Raising a lower bound with dressed operators: 5 electrons in 5 orbitals of the radical [CH2]CN=C

The radical C₃H₆N (SMILES [CH2]CN=C, with its heavy atoms numbered from the left). Bond lengths in Å: C1–C2 1.47; C2–N 1.45. We keep 5 electrons in 5 delocalized ROHF/6-31G orbitals of the doublet, named by their main parts, and freeze the other 26. Filled in the mean field: 1 = σ(C2–N) + σ(C1–C2), 2 = σ(C2–N) − σ(C1–C2). Half filled: 3 = p(C1). Empty: 4 = σ*(C2–N) + σ*(C1–C2), 5 = σ*(C2–N) − σ*(C1–C2).

Let a_p and b_p remove an up and a down electron from orbital p, and E_pq = a_p†a_q + b_p†b_q. Then H = Σ h_pq E_pq + ½ Σ (pq|rs) (E_pq E_rs − δ_qr E_ps) is defined by these rounded integrals, with h_pq = h_qp and (pq|rs) = (qp|rs) = (rs|pq). Any others are set to zero. That can drop small repulsion integrals, apart from their mean field, which we add to h. With that and the rounding, this H is only a model of the active space. Energies are in millihartree.
h11 = −2797, h22 = −2538, h33 = −1802, h44 = −1639, h55 = −1729, h12 = 85, h13 = −45, h14 = −96, h15 = −135, h23 = 21, h24 = −41, h25 = 5, h34 = −24, h35 = −10, h45 = −13
(11|11) = 626, (11|22) = 531, (11|33) = 343, (11|44) = 561, (11|55) = 532, (22|22) = 551, (22|33) = 396, (22|44) = 507, (22|55) = 540, (33|33) = 543, (33|44) = 299, (33|55) = 447, (44|44) = 608, (44|55) = 476, (55|55) = 610
(12|12) = 145, (13|13) = 18, (14|14) = 84, (15|15) = 87, (23|23) = 32, (24|24) = 92, (25|25) = 88, (34|34) = 15, (35|35) = 27, (45|45) = 57
(11|12) = 43, (11|15) = 61, (11|23) = −37, (11|24) = −11, (11|25) = −43, (11|34) = 26, (11|45) = 55, (22|12) = −40, (22|14) = 17, (22|15) = 25, (22|24) = 22, (22|35) = 13, (22|45) = −16, (33|12) = −94, (33|13) = 19, (33|14) = 33, (33|15) = −39, (33|23) = 27, (33|24) = −18, (33|25) = 91, (33|34) = −39, (33|35) = −10, (33|45) = −50, (44|12) = 80, (44|13) = −22, (44|14) = −11, (44|15) = 48, (44|23) = −25, (44|24) = 25, (44|25) = −74, (44|34) = 28, (44|35) = 18, (44|45) = 46, (55|12) = −89, (55|13) = 17, (55|14) = 57, (55|15) = 51, (55|24) = 26, (55|25) = 18, (55|45) = −26
(12|13) = −27, (12|14) = −51, (12|23) = −25, (12|24) = −30, (12|25) = −53, (12|34) = 26, (12|45) = 69, (13|14) = 16, (13|23) = −11, (13|25) = 12, (13|35) = −17, (14|15) = 41, (14|23) = 11, (14|24) = 60, (14|25) = 25, (14|34) = −18, (14|45) = −26, (15|24) = 53, (15|25) = −52, (15|45) = 14, (23|24) = 12, (23|25) = 16, (23|34) = −15, (23|35) = 20, (23|45) = −21, (24|25) = −26, (24|45) = −32, (25|34) = −21, (25|45) = −30, (34|45) = 19

E₀ is the lowest energy of this finite-basis H for 5 electrons with total spin 1/2. ⟨H⟩ is linear in the moments γ_pq = ⟨E_pq⟩ and Γ(pq|rs) = ⟨E_pq E_rs⟩ − δ_qr γ_ps, the spin-free one- and two-electron reduced density matrices (RDMs). As H is real, we can take the state to be real, with γ_pq = γ_qp and Γ(pq|rs) = Γ(rs|pq) = Γ(qp|sr). Minimizing ⟨H⟩ over all values of the moments that meet a chosen set of necessary conditions is a semidefinite program, and gives a lower bound (the variational 2-RDM method, or bootstrap).

Our operators are the excitations E_pq, the triplet excitations M_pq = √6 b_p†a_q, the singlet pairs S_pq = b_q a_p + b_p a_q, the triplet pairs T_pq = √6 a_q a_p, the hole pairs S† and T†, and c_p = √2 a_p and c†. The square roots only clear fractions. Averaging a state over all directions of its spin leaves γ and Γ unchanged, so we always do so, for trial states too. Then γ and Γ determine the averages of our operators' products. Normal ordering gives
⟨M_pq†M_rs⟩ = 3δ_pr γ_qs − Γ(qp|rs) − 2Γ(qs|rp)
⟨S_pq†S_rs⟩ = Γ(pr|qs) + Γ(ps|qr)
⟨T_pq†T_rs⟩ = Γ(pr|qs) − Γ(ps|qr)
For holes, add 2δ_pq w_rs + 2δ_rs w_pq − δ_ps w_rq − δ_rq w_ps to each Γ(pq|rs), where w = δ − γ.

The N-representability conditions that we impose are:
- Sum rules, two for the number of electrons and one for the total spin: Σ γ_pp = 5, Σ_r Γ(pq|rr) = 4γ_pq and Σ Γ(pq|qp) = −4.
- Box bounds: 0 ≤ γ_pp ≤ 2, 0 ≤ Γ(pp|qq) ≤ 4, and any other γ is within ±1 and Γ within ±2.
- ⟨A†A⟩ ≥ 0 for each single operator A above.
- The square O†O has ⟨O†O⟩ ≥ 0 for every real combination O of the operators in a chosen basis, so that their moment matrix ⟨A†B⟩ is positive semidefinite. It has a block for each type of operator, and the constant 1 counts as type E. Complete blocks give the P (S, T), Q (S†, T†) and G (E, M) conditions.

This H is small enough to diagonalize, so we do that first. To make a trial state, we take the main kets of the exact lowest state, and optimize and round their amplitudes. This trial state, which we don't normalize, gives an upper bound. In its kets, pq creates the singlet pair a_p†b_q† + a_q†b_p†, pp creates a_p†b_p†, and a lone p creates a_p†.
ψ = 200|11 22 3⟩ − 10|11 44 3⟩ − 9|11 55 3⟩ − 8|22 44 3⟩ − 7|22 55 3⟩ + 6|12 44 3⟩ + 5|11 35 2⟩ − 5|12 55 3⟩ − 4|22 45 3⟩ − 3|11 34 2⟩ + 3|11 45 3⟩ + 3|12 45 3⟩ − 3|22 35 1⟩ + 2|11 25 3⟩ + 2|11 25 4⟩ + 2|11 33 5⟩ − 2|15 24 3⟩ + 2|22 33 4⟩ − 2|22 44 1⟩ + |14 33 2⟩ + |44 55 3⟩
Its energy is U ≈ −8063.574, and its correlation energy, counted from its first ket, is 31. The orbitals hold 1.99, 1.98, 1.00, 0.02 and 0.01 electrons. By the gap we mean U minus the lower bound, and by a gain or loss a rise or fall of the lower bound. We also solve with complete blocks beforehand, and use that bound and E₀ to judge our progress and decide when to stop.

We start with these operators in the basis:
Complete blocks: E, S, T†
The bound is then −8082.22.

The solver's cost grows with the size of the moment matrix, so here we add dressed operators: fixed combinations of up to 5 terms, each of which takes only one row. To find candidates, we take the matrix that each block would have if it were complete, as 1 − θ times its value at the minimizer plus θ times its value in ψ. We search it for small submatrices with a negative eigenvalue, and round the lowest eigenvectors of the most promising. There are three ways to use each: imposing only its own square, adding it to the basis as one operator, so that it can mix with the others in its block, and adding each of its terms separately. Each way includes the one before. At each step we try each candidate as one operator, and keep the one that gains most. Afterwards we compare the three ways for the winner and a random sample of the others. Choices are made before rounding, and ties or very near ties are broken arbitrarily. Gains, losses and computed bounds follow from the rounded gaps, so a very small gain or loss shows as zero. Moments, matrix entries, weights and other diagnostics are each rounded from unrounded values, so they can disagree in the last digits, or show as zero when small. Numbers are computed in floating point unless they are called proved. Proved bounds are rounded outwards, and the windows between them come from the printed numbers, as do percentages. By the minimizer we mean the optimal moments, taken near their analytic centre if they aren't unique.

If a square averages to −v at the minimizer, forcing it up to zero should raise the bound by about kv²/2, where k is its stiffness. A new operator often gains more than that, since it allows other squares too. One extra solve gives the stiffness of every square: 1/k = gᵀ(∇²Φ)⁻¹g, where g is the gradient of that average with respect to the independent moments, and Φ = −μ Σ log det is the interior-point solver's barrier, summed over the blocks and scalar inequalities, at the central path's point with μ = gap/200.

Step 1. The gap is 18.65. We try 13 candidates, and show 5.
The minimizer has Γ(11|22) = 3.928 (3.946 in ψ) and Γ(14|25) = −0.07 (−0.01 in ψ; coefficient 50 in ⟨H⟩, counting every term with this moment). For A = S12† and B = S45†,
⟨A†A⟩ = 2 − γ11 − γ22 + Γ(11|22) + Γ(12|21) = 0.003
⟨A†B⟩ = Γ(14|25) + Γ(15|24) = −0.157, ⟨B†B⟩ = 2 − γ44 − γ55 + Γ(44|55) + Γ(45|54) = 1.98
So O = A + 0.1B has ⟨O†O⟩ = −0.0086, against 0.013 in ψ.
θ | O | ⟨O†O⟩ | in ψ | k | kv²/2 | gain from its square | as one operator | as separate terms
0 | M44 + M55 | −0.070 | 0.010 | 620 | 1.5 | 2.30 | 2.30 | 2.30
0.7 | M44 + 0.9 M55 | −0.063 | 0.0086 | 760 | 1.5 | 2.27 | 2.27 | 2.30
0 | S33† + 0.9 S22† + 0.5 S11† + 0.1 S44† | −0.37 | 0.020 | 20 | 1.4 | 1.37 | 1.37 | 1.94
0.7 | S33† + 0.8 S22† | −0.23 | 0.014 | 33 | 0.87 | 0.92 | 0.92 | 0.96
0 | S12† + 0.1 S45† | −0.0086 | 0.013 | 4500 | 0.17 | 0.23 | 0.23 | 0.33
We keep M44 + M55.

The dual solution is a certificate: it writes ⟨H⟩ as the bound plus nonnegative terms, such as weighted squares. A term's slack is its value in ψ, so the slacks add up to the gap and show where the bound, or ψ, falls short. In a tight certificate, an operator's square can therefore have a large weight only if the operator nearly annihilates ψ. A certificate's split into squares isn't unique, so squares that we quote in different places can come from different splits.

Step 2. The gap is 16.35. We try 13 candidates, and show 5.
Terms with most slack, taking at most one from each block: the square of E23 − 0.59 E11 − 0.5 E54 + 1.5 + … with weight 100 has 3.3; the square of S55 + 0.75 S44 + 0.48 S34 + 0.28 S35 + … with weight 89 has 1.7.
The off-diagonal moments that lower the minimizer's energy most, relative to ψ, are Γ(15|15) = −0.11 (−0.07 in ψ; coefficient 87 in ⟨H⟩), Γ(15|25) = 0.078 (0.050 in ψ; coefficient −104 in ⟨H⟩), Γ(14|24) = −0.082 (−0.059 in ψ; coefficient 120 in ⟨H⟩) and Γ(14|14) = −0.111 (−0.079 in ψ; coefficient 84 in ⟨H⟩).
The minimizer has Γ(44|55) = 0.024 (0.003 in ψ) and Γ(44|44) = 0.021 (0.012 in ψ). For A = M44, B = M45 and C = M54,
⟨A†A⟩ = 3γ44 − 3Γ(44|44) = 0.002
⟨A†B⟩ = 3γ45 − 3Γ(44|45) = −0.016, ⟨B†B⟩ = 3γ55 − 2Γ(44|55) − Γ(45|54) = 0.022
⟨A†C⟩ = −3Γ(44|45) = −0.017, ⟨B†C⟩ = −3Γ(45|45) = −0.022, ⟨C†C⟩ = 3γ44 − 2Γ(44|55) − Γ(45|54) = 0.03
So O = A + 0.7B + 0.6C has ⟨O†O⟩ = −0.038, against 0.011 in ψ.
θ | O | ⟨O†O⟩ | in ψ | k | kv²/2 | gain from its square | as one operator | as separate terms
0 | M44 + 0.9 M45 + 0.9 M54 − 0.9 M55 + 0.7 M12 | −0.14 | 0.035 | 190 | 1.9 | 2.37 | 2.47 | 2.62
0 | M44 + 0.7 M45 + 0.6 M54 | −0.038 | 0.011 | 330 | 0.24 | 0.37 | 1.23 | 1.46
0 | S22† + S33† | −0.28 | 0.021 | 19 | 0.74 | 0.77 | 0.77 | 0.86
0.7 | S22† + S33† + 0.6 S11† + 0.1 S44† + 0.1 S55† | −0.43 | 0.009 | 14 | 1.3 | 1.37 | 1.37 | 2.48
0.7 | S33† + 0.8 S22† | −0.23 | 0.014 | 30 | 0.79 | 0.79 | 0.79 | 0.86
We keep M44 + 0.9 M45 + 0.9 M54 − 0.9 M55 + 0.7 M12. Since M12 puts an electron into the nearly full σ(C2–N) + σ(C1–C2), it nearly annihilates ψ, and its square averages to only 0.024 there.

Step 3. The gap is 13.88. We try 11 candidates, and show 6.
The minimizer has Γ(35|53) = 0.004 (−0.005 in ψ; coefficient 27 in ⟨H⟩) and Γ(34|55) = −0.007 (0.000 in ψ; coefficient 0 in ⟨H⟩). For A = T35, B = T45, C = T34 and D = T23,
⟨A†A⟩ = Γ(33|55) − Γ(35|53) = 0.006
⟨A†B⟩ = Γ(34|55) − Γ(35|54) = −0.0096, ⟨B†B⟩ = Γ(44|55) − Γ(45|54) = 0.025
⟨A†C⟩ = Γ(33|45) − Γ(34|53) = 0.008, ⟨B†C⟩ = Γ(34|45) − Γ(35|44) = 0.011, ⟨C†C⟩ = Γ(33|44) − Γ(34|43) = 0.024
⟨A†D⟩ = Γ(23|35) − Γ(25|33) = −0.07, ⟨B†D⟩ = Γ(24|35) − Γ(25|34) = −0.10, ⟨C†D⟩ = Γ(23|34) − Γ(24|33) = 0.05, ⟨D†D⟩ = Γ(22|33) − Γ(23|32) = 2.97
So O = A + 0.6B − 0.5C + 0.05D has ⟨O†O⟩ = −0.013, against 0.026 in ψ.
θ | O | ⟨O†O⟩ | in ψ | k | kv²/2 | gain from its square | as one operator | as separate terms
0 | M15 − 0.9 M25 + 0.1 M33 − 0.1 M51 + 0.1 M52 | −0.049 | 0.036 | 400 | 0.48 | 0.53 | 0.56 | 0.88
0 | M15 + 0.8 M14 − 0.1 M41 − 0.1 M51 − 0.05 M42 | −0.033 | 0.030 | 430 | 0.23 | 0.22 | 0.23 | 0.37
0.7 | S22† + S33† + 0.6 S11† + 0.1 S44† + 0.1 S55† | −0.37 | 0.009 | 15 | 1.0 | 0.93 | 0.93 | 1.39
0.7 | S33† + 0.8 S22† | −0.20 | 0.014 | 31 | 0.62 | 0.56 | 0.56 | 0.58
0 | S11† + 0.06 S55† | −0.011 | 0.012 | 1900 | 0.11 | 0.05 | 0.05 | 0.05
0 | T35 + 0.6 T45 − 0.5 T34 + 0.05 T23 | −0.013 | 0.026 | 340 | 0.03 | 0.03 | 0.03 | 0.03
We keep S22† + S33† + 0.6 S11† + 0.1 S44† + 0.1 S55†. To see why S22† and S55† go together, note that S22†|11 55 3⟩ = S55†|11 22 3⟩. These kets have amplitudes −9 and 200 in ψ, so they cancel in S22† + 0.045 S55†. Its square averages to 0.012 in ψ, against 0.020 for S22† alone.

Step 4. The gap is 12.95. We try 11 candidates, and show 5.
The minimizer has Γ(13|23) = 0.023 (0.000 in ψ; coefficient −22 in ⟨H⟩). For A = S12†, B = S33†, C = S11† and D = S44†,
⟨A†A⟩ = 2 − γ11 − γ22 + Γ(11|22) + Γ(12|21) = 0.009
⟨A†B⟩ = 2Γ(13|23) = 0.047, ⟨B†B⟩ = 4 − 4γ33 + 2Γ(33|33) = 0.002
⟨A†C⟩ = −2γ12 + 2Γ(11|12) = 0.00, ⟨B†C⟩ = 2Γ(13|13) = 0.01, ⟨C†C⟩ = 4 − 4γ11 + 2Γ(11|11) = 0.01
⟨A†D⟩ = 2Γ(14|24) = −0.16, ⟨B†D⟩ = 2Γ(34|34) = 0.00, ⟨C†D⟩ = 2Γ(14|14) = −0.16, ⟨D†D⟩ = 4 − 4γ44 + 2Γ(44|44) = 3.94
So O = A − B + 0.3C + 0.1D has ⟨O†O⟩ = −0.090, against 0.021 in ψ.
θ | O | ⟨O†O⟩ | in ψ | k | kv²/2 | gain from its square | as one operator | as separate terms
0 | M15 + 0.8 M14 − 0.1 M41 − 0.1 M51 − 0.05 M42 | −0.035 | 0.030 | 410 | 0.25 | 0.24 | 0.26 | 0.41
0.7 | M15 + 0.9 M14 − 0.07 M51 − 0.06 M41 − 0.04 M42 | −0.036 | 0.0032 | 490 | 0.32 | 0.30 | 0.31 | 0.41
0 | S12† − S33† + 0.3 S11† + 0.1 S44† | −0.090 | 0.021 | 30 | 0.12 | 0.16 | 0.21 | 0.69
0.7 | S12† − S33† + 0.6 S11† + 0.1 S45† + 0.06 S44† | −0.12 | 0.004 | 22 | 0.16 | 0.21 | 0.66 | 1.20
0 | T25 + 0.5 T14 | −0.0044 | 0.0080 | 2100 | 0.02 | 0.03 | 0.03 | 0.03
We keep S12† − S33† + 0.6 S11† + 0.1 S45† + 0.06 S44†. Note that S12†|12 44 3⟩ = −S44†|11 22 3⟩. These kets have amplitudes 6 and 200 in ψ, so they cancel in S12† + 0.03 S44†. Its square averages to 0.0057 in ψ, against 0.0092 for S12† alone.

Step 5. The gap is 12.29. We try 10 candidates, and show 5.
The minimizer has Γ(15|15) = −0.12 (−0.07 in ψ; coefficient 87 in ⟨H⟩) and Γ(15|25) = 0.079 (0.050 in ψ; coefficient −104 in ⟨H⟩). For A = M15, B = M25, C = M51 and D = M52,
⟨A†A⟩ = 3γ55 − 2Γ(11|55) − Γ(15|51) = 0.033
⟨A†B⟩ = −2Γ(12|55) − Γ(15|52) = 0.002, ⟨B†B⟩ = 3γ55 − 2Γ(22|55) − Γ(25|52) = 0.040
⟨A†C⟩ = −3Γ(15|15) = 0.356, ⟨B†C⟩ = −3Γ(15|25) = −0.24, ⟨C†C⟩ = 3γ11 − 2Γ(11|55) − Γ(15|51) = 5.92
⟨A†D⟩ = −3Γ(15|25) = −0.24, ⟨B†D⟩ = −3Γ(25|25) = 0.25, ⟨C†D⟩ = 3γ12 − 2Γ(12|55) − Γ(15|52) = −0.01, ⟨D†D⟩ = 3γ22 − 2Γ(22|55) − Γ(25|52) = 5.92
So O = A − 0.7B − 0.1C + 0.07D has ⟨O†O⟩ = −0.025, against 0.022 in ψ.
θ | O | ⟨O†O⟩ | in ψ | k | kv²/2 | gain from its square | as one operator | as separate terms
0 | M15 − 0.7 M25 − 0.1 M51 + 0.07 M52 | −0.025 | 0.022 | 630 | 0.20 | 0.28 | 0.28 | 0.38
0.7 | M15 − 0.8 M25 − 0.06 M51 + 0.06 M52 + 0.05 M33 | −0.039 | 0.0054 | 670 | 0.51 | 0.78 | 0.78 | 1.05
0 | M45 + 0.9 M44 + 0.5 M34 + 0.4 M21 + 0.3 M54 | −0.023 | 0.022 | 700 | 0.19 | 0.26 | 0.44 | 0.88
0 | S11† + 0.9 S33† − 0.6 S12† + 0.1 S34† + 0.1 S55† | −0.10 | 0.020 | 22 | 0.11 | 0.14 | 0.33 | 1.18
0.7 | S11† + S33† − 0.9 S12† + 0.1 S55† | −0.11 | 0.009 | 14 | 0.08 | 0.11 | 0.17 | 0.71
We keep M15 − 0.8 M25 − 0.06 M51 + 0.06 M52 + 0.05 M33. Note that M25|11 55 3⟩ = −M52|11 22 3⟩. These kets have amplitudes −9 and 200 in ψ, so they cancel in M25 − 0.045 M52. Its square averages to 0.011 in ψ, against 0.023 for M25 alone.

Step 6. The gap is 11.51. We try 10 candidates, and show 5.
Terms with most slack: the square of E23 − 0.64 E11 − 0.51 E55 + 1.79 + … with weight 78 has 2.0; the square of S45 − 0.54 S35 + 0.49 S34 + 0.33 S15 + … with weight 60 has 1.0; the square of M55 − 0.53 M45 − 0.53 M54 − 0.41 M12 + … with weight 41 has 0.7.
Off the diagonal, the energy is lowered most by Γ(15|15) = −0.12 (−0.07 in ψ; coefficient 87 in ⟨H⟩), Γ(14|15) = −0.08 (−0.04 in ψ; coefficient 82 in ⟨H⟩) and Γ(24|24) = −0.131 (−0.099 in ψ; coefficient 92 in ⟨H⟩).
The minimizer has Γ(13|13) = −0.012 (0.000 in ψ; coefficient 18 in ⟨H⟩) and γ34 = 0.024 (0.000 in ψ; coefficient −48 in ⟨H⟩). For A = S33†, B = S11† and C = S34†,
⟨A†A⟩ = 4 − 4γ33 + 2Γ(33|33) = 0
⟨A†B⟩ = 2Γ(13|13) = −0.024, ⟨B†B⟩ = 4 − 4γ11 + 2Γ(11|11) = 0.037
⟨A†C⟩ = −2γ34 + 2Γ(33|34) = −0.04, ⟨B†C⟩ = 2Γ(13|14) = −0.08, ⟨C†C⟩ = 2 − γ33 − γ44 + Γ(33|44) + Γ(34|43) = 0.99
So O = A + 0.6B + 0.1C has ⟨O†O⟩ = −0.023, against 0.014 in ψ.
θ | O | ⟨O†O⟩ | in ψ | k | kv²/2 | gain from its square | as one operator | as separate terms
0 | M24 + 0.9 M15 − 0.1 M42 − 0.1 M51 − 0.08 M41 | −0.029 | 0.043 | 300 | 0.13 | 0.13 | 1.28 | 2.60
0.7 | M24 + 0.8 M14 − 0.08 M42 − 0.07 M41 − 0.04 M51 | −0.017 | 0.0031 | 1100 | 0.16 | 0.18 | 1.80 | 2.42
0 | S33† + 0.9 S11† + 0.1 S34† + 0.1 S45† + 0.05 S55† | −0.046 | 0.022 | 38 | 0.04 | 0.06 | 0.27 | 0.93
0 | S33† + 0.6 S11† + 0.1 S34† | −0.023 | 0.014 | 84 | 0.02 | 0.04 | 0.49 | 0.83
0.7 | S33† + 0.7 S11† − 0.5 S22† + 0.06 S45† | −0.034 | 0.0021 | 31 | 0.02 | 0.03 | 0.17 | 0.53
We keep M24 + 0.8 M14 − 0.08 M42 − 0.07 M41 − 0.04 M51. Note that M14|22 44 3⟩ = −M41|11 22 3⟩. These kets have amplitudes −8 and 200 in ψ, so they cancel in M14 − 0.04 M41. Its square averages to 0.012 in ψ, against 0.022 for M14 alone.

Step 7. The gap is 9.71. We try 10 candidates, and show 4.
Slack in each block or other part of the certificate, leaving out any that rounds to zero: E 6.3, M 1.1, S 1.5, S† 0.3, T† 0.5.
The minimizer has Γ(11|44) = 0.029 (0.018 in ψ) and Γ(12|54) = 0.001 (−0.003 in ψ; coefficient 138 in ⟨H⟩). For A = M14, B = M25, C = M41 and D = M52,
⟨A†A⟩ = 3γ44 − 2Γ(11|44) − Γ(14|41) = 0.023
⟨A†B⟩ = −2Γ(12|54) − Γ(14|52) = −0.003, ⟨B†B⟩ = 3γ55 − 2Γ(22|55) − Γ(25|52) = 0.029
⟨A†C⟩ = −3Γ(14|14) = 0.26, ⟨B†C⟩ = −Γ(14|25) − 2Γ(15|24) = 0.20, ⟨C†C⟩ = 3γ11 − 2Γ(11|44) − Γ(14|41) = 5.90
⟨A†D⟩ = −Γ(14|25) − 2Γ(15|24) = 0.20, ⟨B†D⟩ = −3Γ(25|25) = 0.31, ⟨C†D⟩ = −2Γ(12|54) − Γ(14|52) = 0.00, ⟨D†D⟩ = 3γ22 − 2Γ(22|55) − Γ(25|52) = 5.91
So O = A + B − 0.1C − 0.1D has ⟨O†O⟩ = −0.030, against 0.017 in ψ.
θ | O | ⟨O†O⟩ | in ψ | k | kv²/2 | gain from its square | as one operator | as separate terms
0 | M14 + M25 − 0.1 M41 − 0.1 M52 | −0.030 | 0.017 | 330 | 0.15 | 0.17 | 0.56 | 1.03
0.7 | M25 + 0.9 M14 − 0.07 M52 − 0.06 M41 − 0.03 M33 | −0.035 | 0.0022 | 550 | 0.34 | 0.40 | 0.67 | 1.26
0 | S33† + 0.8 S11† + 0.1 S34† | −0.051 | 0.017 | 44 | 0.06 | 0.07 | 0.37 | 0.74
0 | T25 + 0.4 T14 − 0.4 T15 | −0.0075 | 0.0062 | 3200 | 0.09 | 0.11 | 0.11 | 0.14
We keep M25 + 0.9 M14 − 0.07 M52 − 0.06 M41 − 0.03 M33. Since M14 puts an electron into the nearly full σ(C2–N) + σ(C1–C2), it nearly annihilates ψ, and its square averages to only 0.022 there.

Step 8. The gap is 9.04. We try 11 candidates, and show 5.
The minimizer has Γ(22|55) = 0.004 (0.013 in ψ), Γ(25|52) = −0.001 (−0.007 in ψ; coefficient 88 in ⟨H⟩), Γ(12|45) = −0.015 (−0.011 in ψ; coefficient 138 in ⟨H⟩), Γ(11|44) = 0.028, Γ(14|41) = −0.014 and Γ(15|42) = 0.012. For O = T25 + 0.5 T14,
⟨O†O⟩ = [Γ(22|55) − Γ(25|52)] + 0.25[Γ(11|44) − Γ(14|41)] + [Γ(12|45) − Γ(15|42)] = 0.0050 + 0.0105 − 0.0270 = −0.0115, against 0.0080 in ψ.
θ | O | ⟨O†O⟩ | in ψ | k | kv²/2 | gain from its square | as one operator | as separate terms
0 | M22 − 0.5 M12 + 0.3 M11 − 0.3 M21 + 0.3 M35 | −0.019 | 0.015 | 500 | 0.09 | 0.12 | 0.40 | 0.86
0 | S33† + 0.9 S11† | −0.062 | 0.013 | 31 | 0.06 | 0.06 | 0.28 | 0.31
0 | T25 + 0.5 T14 | −0.012 | 0.0080 | 4300 | 0.31 | 0.27 | 0.27 | 0.33
0 | T25 + 0.4 T14 − 0.3 T15 + 0.1 T34 | −0.014 | 0.0067 | 4600 | 0.45 | 0.48 | 0.48 | 0.53
0 | T25 − 0.7 T15 | −0.010 | 0.013 | 2400 | 0.12 | 0.15 | 0.15 | 0.15
We keep T25 + 0.4 T14 − 0.3 T15 + 0.1 T34.

Step 9. The gap is 8.56. We try 10 candidates, and show 4.
Off the diagonal, the energy is lowered most by Γ(15|15) = −0.11 (−0.07 in ψ; coefficient 87 in ⟨H⟩), Γ(24|24) = −0.128 (−0.099 in ψ; coefficient 92 in ⟨H⟩) and Γ(15|25) = 0.069 (0.050 in ψ; coefficient −104 in ⟨H⟩).
The minimizer has Γ(11|45) = −0.013 (−0.006 in ψ; coefficient 110 in ⟨H⟩) and Γ(22|44) = 0.009 (0.015 in ψ). For A = T24, B = T14 and C = T15,
⟨A†A⟩ = Γ(22|44) − Γ(24|42) = 0.0127
⟨A†B⟩ = Γ(12|44) − Γ(14|42) = −0.0177, ⟨B†B⟩ = Γ(11|44) − Γ(14|41) = 0.0334
⟨A†C⟩ = Γ(12|54) − Γ(14|52) = 0.0002, ⟨B†C⟩ = Γ(11|45) − Γ(14|51) = −0.0202, ⟨C†C⟩ = Γ(11|55) − Γ(15|51) = 0.025
So O = A + 0.9B + 0.6C has ⟨O†O⟩ = −0.0047, against 0.0041 in ψ.
θ | O | ⟨O†O⟩ | in ψ | k | kv²/2 | gain from its square | as one operator | as separate terms
0 | M22 + 0.5 M35 + 0.4 M11 + 0.4 M44 + 0.3 M34 | −0.011 | 0.017 | 370 | 0.02 | 0.03 | 0.13 | 0.43
0 | S33† + 0.8 S11† + 0.1 S34† | −0.042 | 0.017 | 41 | 0.04 | 0.05 | 0.39 | 0.57
0 | S33† + 0.9 S11† − 0.5 S12† + 0.1 S34† + 0.1 S55† | −0.076 | 0.023 | 19 | 0.05 | 0.08 | 0.26 | 0.64
0 | T24 + 0.9 T14 + 0.6 T15 | −0.0047 | 0.0041 | 3700 | 0.04 | 0.08 | 0.08 | 0.13
We keep S33† + 0.8 S11† + 0.1 S34†.

Step 10. The gap is 8.17. We try 10 candidates, and show 5.
Terms with most slack: the square of E23 + 0.95 E25 − 0.84 E11 + 2.43 + … with weight 62 has 1.7; the square of S35 − 0.63 S34 − 0.54 S15 + 0.42 S25 + … with weight 20 has 0.42.
The minimizer has Γ(11|45) = −0.013 (−0.006 in ψ; coefficient 110 in ⟨H⟩) and Γ(14|51) = 0.0081 (0.0048 in ψ; coefficient 82 in ⟨H⟩). For A = T14, B = T24, C = T15 and D = T34,
⟨A†A⟩ = Γ(11|44) − Γ(14|41) = 0.0317
⟨A†B⟩ = Γ(12|44) − Γ(14|42) = −0.0175, ⟨B†B⟩ = Γ(22|44) − Γ(24|42) = 0.0156
⟨A†C⟩ = Γ(11|45) − Γ(14|51) = −0.0215, ⟨B†C⟩ = Γ(12|54) − Γ(14|52) = 0.0005, ⟨C†C⟩ = Γ(11|55) − Γ(15|51) = 0.0237
⟨A†D⟩ = Γ(13|44) − Γ(14|43) = 0.004, ⟨B†D⟩ = Γ(23|44) − Γ(24|43) = 0.004, ⟨C†D⟩ = Γ(13|54) − Γ(14|53) = 0.000, ⟨D†D⟩ = Γ(33|44) − Γ(34|43) = 0.03
So O = A + B + 0.8C − 0.2D has ⟨O†O⟩ = −0.0081, against 0.0054 in ψ.
θ | O | ⟨O†O⟩ | in ψ | k | kv²/2 | gain from its square | as one operator | as separate terms
0 | M44 + 0.7 M45 + 0.5 M34 + 0.4 M54 | −0.0081 | 0.012 | 2200 | 0.07 | 0.10 | 0.18 | 0.27
0.7 | S33† + 0.8 S12† + 0.5 S22† + 0.05 S44† | −0.010 | 0.0019 | 170 | 0.01 | 0.01 | 0.02 | 0.18
0 | S33† + 0.8 S12† + 0.5 S22† + 0.06 S44† | −0.010 | 0.0024 | 170 | 0.01 | 0.01 | 0.03 | 0.18
0 | T14 + 0.9 T24 + 0.8 T15 − 0.2 T34 − 0.02 T13 | −0.0091 | 0.0066 | 2500 | 0.10 | 0.14 | 0.14 | 0.23
0 | T14 + T24 + 0.8 T15 − 0.2 T34 | −0.0081 | 0.0054 | 2400 | 0.08 | 0.13 | 0.14 | 0.19
We keep M44 + 0.7 M45 + 0.5 M34 + 0.4 M54.

Step 11. The gap is 7.99. We try 8 candidates, and show 5.
θ | O | ⟨O†O⟩ | in ψ | k | kv²/2 | gain from its square | as one operator | as separate terms
0 | M22 + 0.8 M11 + 0.4 M35 | −0.013 | 0.011 | 310 | 0.03 | 0.03 | 0.06 | 0.21
0 | M11 + 0.9 M22 | −0.0095 | 0.0080 | 280 | 0.01 | 0.01 | 0.03 | 0.07
0 | S33† + 0.9 S12† + 0.7 S22† + 0.1 S35† + 0.1 S44† | −0.016 | 0.015 | 95 | 0.01 | 0.02 | 0.05 | 0.21
0 | S13† − 0.07 S35† | −0.0023 | 0.0088 | 7000 | 0.02 | 0.04 | 0.10 | 0.13
0 | T25 − 0.7 T15 − 0.7 T24 − 0.4 T45 + 0.3 T34 | −0.0065 | 0.0091 | 1500 | 0.03 | 0.05 | 0.07 | 0.14
We keep S13† − 0.07 S35†.

Step 12. The gap is 7.89. We try 11 candidates, and show 5.
θ | O | ⟨O†O⟩ | in ψ | k | kv²/2 | gain from its square | as one operator | as separate terms
0.7 | S33† + 0.7 S12† − 0.6 S11† − 0.05 S55† | −0.023 | 0.0019 | 130 | 0.03 | 0.05 | 0.07 | 0.25
0 | S33† + 0.8 S12† + 0.6 S22† + 0.1 S44† | −0.019 | 0.010 | 130 | 0.02 | 0.03 | 0.07 | 0.20
0 | S33† + 0.04 S34† | −0.0017 | 0.0028 | 13000 | 0.02 | 0.04 | 0.10 | 0.19
0 | S33† − 0.4 S11† | −0.0056 | 0.0035 | 930 | 0.01 | 0.02 | 0.10 | 0.19
0 | T25 − 0.7 T15 − 0.7 T24 − 0.3 T45 + 0.2 T34 | −0.0056 | 0.0079 | 2200 | 0.03 | 0.06 | 0.08 | 0.15
We keep S33† − 0.4 S11†.

Step 13. The gap is 7.79. We try 10 candidates, and show 4.
θ | O | ⟨O†O⟩ | in ψ | k | kv²/2 | gain from its square | as one operator | as separate terms
0 | M22 + 0.6 M11 + 0.3 M35 | −0.014 | 0.011 | 360 | 0.04 | 0.02 | 0.06 | 0.17
0 | S12† + 0.7 S22† + 0.7 S23† + 0.1 S35† + 0.1 S44† | −0.010 | 0.013 | 430 | 0.02 | 0.02 | 0.06 | 0.17
0 | S23† − 0.8 S25† + 0.7 S13† − 0.1 S34† | −0.0074 | 0.024 | 840 | 0.02 | 0.02 | 0.04 | 0.20
0 | T25 − 0.7 T15 − 0.6 T24 − 0.3 T45 + 0.2 T34 | −0.0039 | 0.0076 | 3000 | 0.02 | 0.04 | 0.04 | 0.09
We keep S12† + 0.7 S22† + 0.7 S23† + 0.1 S35† + 0.1 S44†.

Step 14. The gap is 7.73. We try 9 candidates, and show 4.
θ | O | ⟨O†O⟩ | in ψ | k | kv²/2 | gain from its square | as one operator | as separate terms
0 | S23† − 0.5 S25† − 0.3 S11† − 0.1 S34† + 0.1 S35† | −0.0066 | 0.021 | 2100 | 0.05 | 0.04 | 0.15 | 0.27
0 | S23† + 0.8 S13† − 0.8 S25† − 0.1 S34† | −0.0073 | 0.025 | 770 | 0.02 | 0.02 | 0.16 | 0.27
0 | S23† − 0.6 S25† − 0.07 S34† + 0.07 S35† | −0.0048 | 0.014 | 2500 | 0.03 | 0.02 | 0.17 | 0.27
0 | T25 − 0.7 T15 − 0.7 T24 − 0.3 T45 + 0.2 T34 | −0.0042 | 0.0079 | 2400 | 0.02 | 0.03 | 0.04 | 0.09
We keep S23† − 0.6 S25† − 0.07 S34† + 0.07 S35†.

Step 15. The gap is 7.56. We try 7 candidates, and show 5.
θ | O | ⟨O†O⟩ | in ψ | k | kv²/2 | gain from its square | as one operator | as separate terms
0 | M22 + 0.8 M11 + 0.2 M35 | −0.017 | 0.0091 | 420 | 0.06 | 0.05 | 0.07 | 0.14
0 | S11† + 0.6 S22† + 0.09 S55† + 0.08 S34† + 0.08 S44† | −0.0024 | 0.0083 | 3200 | 0.01 | 0.01 | 0.03 | 0.04
0 | T24 + 0.9 T14 + 0.6 T15 − 0.2 T34 | −0.0027 | 0.0042 | 5200 | 0.02 | 0.03 | 0.03 | 0.07
0 | T14 + T24 + 0.7 T15 − 0.2 T34 − 0.02 T13 | −0.0042 | 0.0059 | 4300 | 0.04 | 0.06 | 0.06 | 0.10
0 | T14 + T25 + 0.5 T24 | −0.0020 | 0.0070 | 7100 | 0.01 | 0.03 | 0.03 | 0.06
We keep M22 + 0.8 M11 + 0.2 M35.

With 15 dressed operators, the bound is −8071.06 and the gap is 7.49. We stop here to keep the program small. The operators' squares alone would leave a gap of 11.42, and their separate terms (34 operators) would leave 6.13.
For comparison, a greedy search with up to 15 plain operators, which also adds many operators at once and prunes them, picks these, with the gap after each: M44 and M55 → 16.35; M12, M45 and M54 → 13.73; M21 → 13.25; M14, M15, M24, M25, M33, M41, M42, M51 and M52 → 9.46.

Completing every block, which gives all of P, Q and G, would leave a gap of 5.38. Adding the T1 and T2 conditions as well, ⟨O†O + OO†⟩ ≥ 0 for every cubic O, would leave 0.897.

The sum-of-squares certificate for the conditions that we chose, rounded to rational numbers and verified in exact arithmetic, proves E₀ ≥ −8071.06. These are some of its main squares:
weight | operator | slack
260 | E25 − 0.56 E44 − 0.53 E15 + 1.5 + … | 1.2
197 | E24 + 0.73 E14 + 0.31 E15 − 0.21 E12 + … | 0.4
150 | E15 + 0.61 E14 + 0.24 E55 − 0.51 + … | 0.4
117 | E12 + 0.69 E54 + 0.4 E44 − 0.4 E55 + … | 0.4
110 | S44 + 0.62 S45 + 0.27 S55 + 0.16 S34 + … | 0.2
49 | E55 + 0.83 E22 + 0.8 E11 − 3.27 + … | 0.5

With the trial state, we have proved −8071.06 ≤ E₀ ≤ −8063.57, a window of 7.49, or 24% of ψ's correlation energy. Our earlier diagonalization gave E₀ ≈ −8064.24, so the lower bound is off by 6.82 and the upper by 0.67.